Deep tunnelling of CD₃ in ethylarsine

The CD₃ group of ethylarsine (SMILES CC[AsH2]), with the dihedral C–C–As–(lone pair) near 60°, turns about its C–C bond. In cm⁻¹, on 2π-periodic functions,

H = −3.13 d²/dφ² + V, V = 1051(1 − cos 3φ)/2 + 4(1 − cos 6φ)/2.

V was fitted to MP2/def2-TZVP energies along a relaxed scan, and F = 3.13 comes from the reduced moment of inertia; the rounded numbers define H.

The ground state, of energy E₀, has period 2π/3. The lowest level whose state gains a phase exp(2πi/3) over that angle lies higher by δ. Bound δ without subtracting two energies. All claims are about this model, not about experiment.

Bounds on E₀, δ and the integrals M and R are rounded outwards (lower ones down, upper ones up), but the tabulated q± and ψ± to the nearest. Ratios, percentages and bounds on δ come from the printed numbers.

Put θ = 3φ, let ψ be the ground state, and write M = ∫ψ² dθ and R = ∫ψ⁻² dθ over one period. Write the other state as fψ, with f(θ + 2π) = exp(2πi/3)f(θ). Then δ = min 28.17∫ψ²|f′|²/∫ψ²|f|². Over any period f changes by √3|f|, so by Cauchy–Schwarz 3|f|² ≤ R∫ψ²|f′|², and δ ≥ 84.51/(MR). Since 4·4 < 1051, V rises all the way from θ = 0 to π, and ψ falls. Now try f = 1 + (exp(2πi/3) − 1)t, with t(θ) = R⁻¹∫₀^θ ψ⁻². It has |f|² = 1 − 3t(1 − t), and ψ²t ≤ θ/R up to π, so ∫ψ²|f|² ≥ M − 3π²/R and δ ≤ 84.51/(MR − 3π²).

A rough E₀ is enough. With c = cos θ, exp(2.95c) has local energy 284.3506 − 442.3985c + 241.1494c² ≥ 81.4, which is Barta's lower bound. The state cos^12(θ/2) has ⟨c⟩ = 12/13 and energy 28.17·12²/92 + 1051/26 + 4·25/(13·14) ≈ 44.09 + 40.42 + 0.55. So 81.4 ≤ E₀ ≤ 85.1.

Start at the barrier top with ψ = 1, ψ′ = 0, and follow ψ″ = qψ, q = (V − E₀)/28.17, into the well. By Sturm's comparison a larger q makes ψ larger. On 6 steps of 30°, use q₊ = (max V − 81.4)/28.17 or q₋ = (min V − 85.1)/28.17, with values of ψ± at each step's end:

θ | V | q₋ | q₊ | ψ₋ | ψ₊
180° to 150° | 1051.0 to 981.6 | 31.82 | 34.42 | 9.62 | 10.8
150° to 120° | 981.6 to 791.3 | 25.07 | 31.96 | 140 | 212
120° to 90° | 791.3 to 529.5 | 15.78 | 25.20 | 1270 | 3120
90° to 60° | 529.5 to 265.8 | 6.413 | 15.91 | 6040 | 28400
60° to 30° | 265.8 to 71.4 | −0.4862 | 6.544 | 13700 | 137000
30° to 0° | 71.4 to 0.0 | −3.021 | −0.3549 | held | 317000

The first entries are cosh(5.641π/6) and cosh(5.867π/6). ψ₋ is held constant from the step on which it would turn down, since the true ψ keeps rising. Integrating exactly, M ≤ 2∫ψ₊² ≤ 6.43×10¹⁰ and R ≤ 2∫ψ₋⁻² ≤ 0.355, which already proves δ ≥ 3.70×10⁻⁹ cm⁻¹. The table refines the steps, and its starred rows use 84.81 ≤ E₀ ≤ 84.811, from 13 plane waves and a Schur complement.

steps | M | R | δ | upper/lower | time
6 | [3.20×10⁸, 6.43×10¹⁰] | [0.340, 0.355] | [3.70×10⁻⁹, 7.77×10⁻⁷] | 210 | 1 ms
20 | [2.43×10⁹, 1.26×10¹⁰] | [0.3411, 0.3435] | [1.95×10⁻⁸, 1.02×10⁻⁷] | 5.2 | 2 ms
100 | [4.57×10⁹, 6.86×10⁹] | [0.34146, 0.34238] | [3.59×10⁻⁸, 5.42×10⁻⁸] | 1.51 | 8 ms
500 | [5.17×10⁹, 6.07×10⁹] | [0.34154, 0.34226] | [4.06×10⁻⁸, 4.79×10⁻⁸] | 1.18 | 40 ms
2500 | [5.30×10⁹, 5.93×10⁹] | [0.34156, 0.34224] | [4.16×10⁻⁸, 4.67×10⁻⁸] | 1.12 | 200 ms
2500* | [5.343×10⁹, 5.410×10⁹] | [0.342172, 0.342183] | [4.565×10⁻⁸, 4.623×10⁻⁸] | 1.013 | 200 ms
20000* | [5.3724×10⁹, 5.3809×10⁹] | [0.3421765, 0.3421780] | [4.5898×10⁻⁸, 4.5972×10⁻⁸] | 1.0016 | 1.4 s

At 2500 steps the rough E₀ accounts for 89% of ln(upper/lower). In the end E₀ is known to 0.001 cm⁻¹ and δ to 7.4×10⁻¹¹, or 0.16% of itself; subtraction would need both levels to 13 digits (uncertified, it gives 4.5935×10⁻⁸). Half a tunnelling period of the CD₃ group in ethylarsine is about 0.00036 s. Mathieu's deep-well formula 169.02·√(2/π)·s^(3/4)·exp(−4√s), with s = 1051/28.17 ≈ 37.3092 and the term 4(1 − cos 6φ)/2 ignored, gives 4.99×10⁻⁸, or 1.09 times the lower bound.

Gaps and ratios use the printed bounds unless stated. Intermediate decimals and uncertified values are each rounded from full precision. The final bounds are the row with 20000 steps, and the worked staircase is the first row.